Ground state of a quantum graph with two independent loops and three Dirichlet ends

The wires are AB, AD, BC, BD, BE, CK, DF, FG, FH, FI, HJ, HK, AO, CO, KO of length 1. On each, the Hamiltonian is −d²/dx². At an end marked O, ψ = 0. At the vertices A to K, ψ is continuous and its outgoing slopes add up to zero. Bound the lowest level λ₁.

Bounds are rounded outwards (lower ones down, upper ones up), and the tabulated energies are rounded up. Gaps come from the printed bounds.

The total length is 15, and cutting BE, FG, FI or HJ would isolate a part from O, so rearrangement onto an interval with one free end gives λ₁ ≥ π²/900 ≥ 0.0109.

The torsion function w solves −w″ = 1. Its vertex values, named after the vertices, obey Σ(own − neighbour's)/ℓ = Σℓ/2, summed over a vertex's wires, of lengths ℓ:

6A − 2B − 2D = 3
−A + 4B − C − D − E = 2
−2B + 6C − 2K = 3
−2A − 2B + 6D − 2F = 3
−2B + 2E = 1
−D + 4F − G − H − I = 2
−2F + 2G = 1
−2F + 6H − 2J − 2K = 3
−2F + 2I = 1
−2H + 2J = 1
−2C − 2H + 6K = 3

So (A, B, C, D, E, F, G, H, I, J, K) = (451, 565, 366, 653, 610, 808, 853, 693, 853, 738, 398)/90.

wire | ℓ | w, with x from the first end | maximum | ∫w | ∫w²
AB | 1 | 451/90 + 53x/30 − x²/2 | 113/18 at B | 5.728 | 32.94
AD | 1 | 451/90 + 247x/90 − x²/2 | 7.256 at D | 6.217 | 39.07
BC | 1 | 113/18 − 77x/45 − x²/2 | 113/18 at B | 5.256 | 28.03
BD | 1 | 113/18 + 133x/90 − x²/2 | 7.256 at D | 137/20 | 47.00
BE | 1 | 113/18 + x − x²/2 | 61/9 at E | 119/18 | 43.73
CK | 1 | 61/15 + 77x/90 − x²/2 | 4.433 at x = 77/90 | 4.328 | 18.74
DF | 1 | 653/90 + 20x/9 − x²/2 | 404/45 at F | 41/5 | 67.49
FG | 1 | 404/45 + x − x²/2 | 9.478 at G | 419/45 | 86.72
FH | 1 | 404/45 − 7x/9 − x²/2 | 404/45 at F | 379/45 | 71.07
FI | 1 | 404/45 + x − x²/2 | 9.478 at I | 419/45 | 86.72
HJ | 1 | 77/10 + x − x²/2 | 41/5 at J | 241/30 | 64.56
HK | 1 | 77/10 − 25x/9 − x²/2 | 77/10 at H | 6.144 | 38.65
AO | 1 | 451/90 − 203x/45 − x²/2 | 5.011 at A | 2.589 | 8.80
CO | 1 | 61/15 − 107x/30 − x²/2 | 61/15 at C | 2.117 | 5.86
KO | 1 | 199/45 − 353x/90 − x²/2 | 199/45 at K | 2.294 | 6.90

For a positive function, the least value of −w″/w is a lower bound (Barta), so λ₁ ≥ 1/max w ≥ 0.1055. As a trial state, w gives λ₁ ≤ ∫w/∫w² ≈ 91.41/646.3, at most 0.1415.

A bound on λ₂ comes from the trace of the Green function. Between vertices it is the inverse R of the conductance matrix, and 45R has the lower triangle

A: 29
B: 20 35
C: 9 15 24
D: 22 25 12 41
E: 20 35 15 25 80
F: 17 20 12 31 20 56
G: 17 20 12 31 20 56 101
H: 12 15 12 21 15 36 36 51
I: 17 20 12 31 20 56 56 36 101
J: 12 15 12 21 15 36 36 51 36 96
K: 7 10 12 11 10 16 16 21 16 21 26

Setting ψ = 0 at all vertices lowers no level, and reduces Σ1/λₙ by T = Σℓ(Rᵤᵤ + Rᵤᵥ + Rᵥᵥ)/3 = (84 + 92 + 74 + 101 + 150 + 62 + 128 + 213 + 143 + 213 + 198 + 98 + 29 + 24 + 26)/135 = 109/9. It leaves the lowest levels π² and π². So 1/λ₁ ≤ T + 1/π², or λ₁ ≥ 0.08188, and 1/λ₂ ≤ T + 2/π² − 1/0.1415, or λ₂ ≥ 0.19.

The energy of w is 91.41/646.3 ≈ 0.14144, and its variance is 15/646.3 − 0.14144² ≈ 0.003204. Temple's bound is 0.14144 − 0.003204/(0.19 − 0.14144), so λ₁ ≥ 0.0754, no better than Barta's 0.1055. Each further step solves −v″ = w and replaces w by v. The table gives its energy and variance, and Temple's bound both with λ₂ ≥ 0.19 and with λ₂ ≥ 0.536, which an exact count of levels proves.

step | upper | variance | lower, with 0.19 | with 0.536 | smaller gap/upper | time so far
1 | 0.1415 | 0.003204 | 0.0754 | 0.1333 | 5.8% | <1 ms
2 | 0.13903 | 5.2×10⁻⁵ | 0.13800 | 0.13889 | 0.10% | 2 ms
3 | 0.13892744 | 2.69×10⁻⁶ | 0.1388747 | 0.1389206 | 0.0049% | 4 ms
4 | 0.138921513 | 1.645×10⁻⁷ | 0.13891829 | 0.13892109 | 0.00030% | 6 ms